Counting the levels of a sum of two powers

In the continuum in three dimensions, H = −∇² + V(r) (ħ = 1, mass ½), with V(r) = r − 0.2/r. For E = 9, 7 and 5.6, limit the number N(ℓ) of levels below E with angular momentum ℓ, and the total Σ(2ℓ + 1)N(ℓ).

Limits and their constants are rounded outwards to the digits shown (lower ones down, upper ones up), before being turned into whole counts. The tables' limits and the percentages come from the printed numbers.

In t = ln r, N(ℓ) counts the levels of −d²/dt² − q below −λ², where λ = ℓ + ½ and q = r²(E − V). At E = 9, q = 0.2r + 9r² − r³, which peaks at r ≈ 6.0 and vanishes at 9.02. As q ≤ 109.21 ≤ 10.5², only ℓ ≤ 9 can count (Hardy). Each nodal interval needs its own share of ∫q₊^p dt, where q₊ = max(q, 0) (Bargmann for p = 1, otherwise Glaser–Martin–Grosse–Thirring):
∫q₊ dt ≈ 123.302, times 1/2, gives N ≤ 61.66/λ
∫q₊² dt ≈ 9077.7, times 3/16, gives N ≤ 1703/λ³
∫q₊⁴ dt ≈ 7.4703×10⁷, times 945/8192, gives N ≤ 8618000/λ⁷
∫√q₊ dt ≈ 18.326, times 2/π, gives N ≤ 11.67, as V is monotonic (Calogero–Cohn)
Solvable wells in t, with y ∝ r^b, give both limits. Morse's c + A(2y − y²) has ⌈(√A − √(λ² − c))/|b| − ½⌉ levels. A negative count means none. Interval arithmetic proves:
(a) Aimed at ℓ = 6, y = (r/6)² allows q ≥ −0.81 + 110(2y − y²), so N ≥ ⌈4.744 − √(λ² + 0.81)/2⌉.
(b) Aimed at ℓ = 0, y = (r/6.3)² allows q ≥ 100(2y − y²), so N ≥ ⌈4.500 − λ/2⌉.
(c) Aimed at ℓ = 0, y = (r/6)^(3/2) allows q ≤ 0.01 + 110(2y − y²), so N ≤ ⌈6.493 − 2√(λ² − 0.01)/3⌉.
The table has the three integral limits that depend on λ, which are to be rounded down, and the lettered ones, which are to be rounded up. Then come the range that all the limits prove, Calogero and Cohn's included, and the true N from a validated node count.
ℓ | p=1 | p=2 | p=4 | (a) | (b) | (c) | proved | N
0 | 123.4 | 13700 | 1110000000 | 4.22 | 4.25 | 6.17 | 5–7 | 6
1 | 41.2 | 505 | 505000 | 3.86 | 3.75 | 5.50 | 4–6 | 5
2 | 24.7 | 109 | 14200 | 3.41 | 3.25 | 4.83 | 4–5 | 4
3 | 17.7 | 39.8 | 1340 | 2.93 | 2.75 | 4.17 | 3–5 | 4
4 | 13.8 | 18.7 | 231 | 2.44 | 2.25 | 3.50 | 3–4 | 3
5 | 11.3 | 10.3 | 56.7 | 1.95 | 1.75 | 2.83 | 2–3 | 3
6 | 9.49 | 6.21 | 17.6 | 1.46 | 1.25 | 2.17 | 2–3 | 2
7 | 8.23 | 4.04 | 6.46 | 0.96 | 0.75 | 1.50 | 1–2 | 2
8 | 7.26 | 2.78 | 2.69 | 0.47 | 0.25 | 0.83 | 1 | 1
9 | 6.50 | 1.99 | 1.24 | −0.03 | −0.25 | 0.17 | 0–1 | 1
The total, 221, is bracketed by 5 + 12 + 20 + 21 + 27 + 22 + 26 + 15 + 17 = 165 and 7 + 18 + 25 + 35 + 36 + 33 + 39 + 30 + 17 + 19 = 259. For ℓ ≤ 9, Bargmann alone allows 1193, and all the integrals 576. Numerically, as λ rises from ½, N drops at λ ≈ 0.58, 2.45, 4.28, 6.07, 7.84 and 9.58. These have Σλ ≈ 30.80 and Σλ³ ≈ 1678, which are 50% and 99% of their Lieb–Thirring limits, 61.66 and 1703.

At E = 7, q = 0.2r + 7r² − r³, which peaks at r ≈ 4.7 and vanishes at 7.03. As q ≤ 51.75 ≤ 7.5², only ℓ ≤ 6 can count. The integrals are about 58.570, 2041.8, 3772700 and 12.697, so N ≤ 29.29/λ, 382.9/λ³, 435300/λ⁷ and 8.09.
(a) Aimed at ℓ = 0, y = (r/4.7)² allows q ≥ 51(2y − y²), so N ≥ ⌈3.070 − λ/2⌉.
(b) Aimed at ℓ = 0, y = (r/4.7)^(3/2) allows q ≤ 0.01 + 53(2y − y²), so N ≤ ⌈4.354 − 2√(λ² − 0.01)/3⌉.
ℓ | p=1 | p=2 | p=4 | (a) | (b) | proved | N
0 | 58.6 | 3070 | 55800000 | 2.82 | 4.03 | 3–5 | 4
1 | 19.6 | 114 | 25500 | 2.32 | 3.36 | 3–4 | 3
2 | 11.8 | 24.6 | 714 | 1.82 | 2.69 | 2–3 | 3
3 | 8.37 | 8.94 | 67.7 | 1.32 | 2.03 | 2–3 | 2
4 | 6.51 | 4.21 | 11.7 | 0.82 | 1.36 | 1–2 | 2
5 | 5.33 | 2.31 | 2.86 | 0.32 | 0.69 | 1 | 1
6 | 4.51 | 1.40 | 0.89 | −0.18 | 0.03 | 0 | 0
The total, 71, is bracketed by 3 + 9 + 10 + 14 + 9 + 11 = 56 and 5 + 12 + 15 + 21 + 18 + 11 = 82.

At E = 5.6, q = 0.2r + 5.6r² − r³, which peaks at r ≈ 3.8 and vanishes at 5.64. As q ≤ 26.77 ≤ 5.5², only ℓ ≤ 4 can count. The integrals are about 30.393, 547.43, 270490 and 9.2072, so N ≤ 15.20/λ, 102.7/λ³, 31210/λ⁷ and 5.87.
(a) Aimed at ℓ = 3, y = (r/3.8)² allows q ≥ −0.3 + 27(2y − y²), so N ≥ ⌈2.098 − √(λ² + 0.3)/2⌉.
(b) Aimed at ℓ = 0, y = (r/3.9)² allows q ≥ 26(2y − y²), so N ≥ ⌈2.049 − λ/2⌉.
(c) Aimed at ℓ = 0, y = (r/3.8)^(3/2) allows q ≤ 0.01 + 27(2y − y²), so N ≤ ⌈2.965 − 2√(λ² − 0.01)/3⌉.
ℓ | p=1 | p=2 | p=4 | (a) | (b) | (c) | proved | N
0 | 30.4 | 822 | 4000000 | 1.72 | 1.79 | 2.64 | 2–3 | 3
1 | 10.2 | 30.5 | 1830 | 1.29 | 1.29 | 1.97 | 2 | 2
2 | 6.08 | 6.58 | 51.2 | 0.81 | 0.79 | 1.30 | 1–2 | 2
3 | 4.35 | 2.40 | 4.86 | 0.32 | 0.29 | 0.64 | 1 | 1
4 | 3.38 | 1.13 | 0.84 | −0.17 | −0.21 | −0.03 | 0 | 0
The total, 26, is bracketed by 2 + 6 + 5 + 7 = 20 and 3 + 6 + 10 + 7 = 26.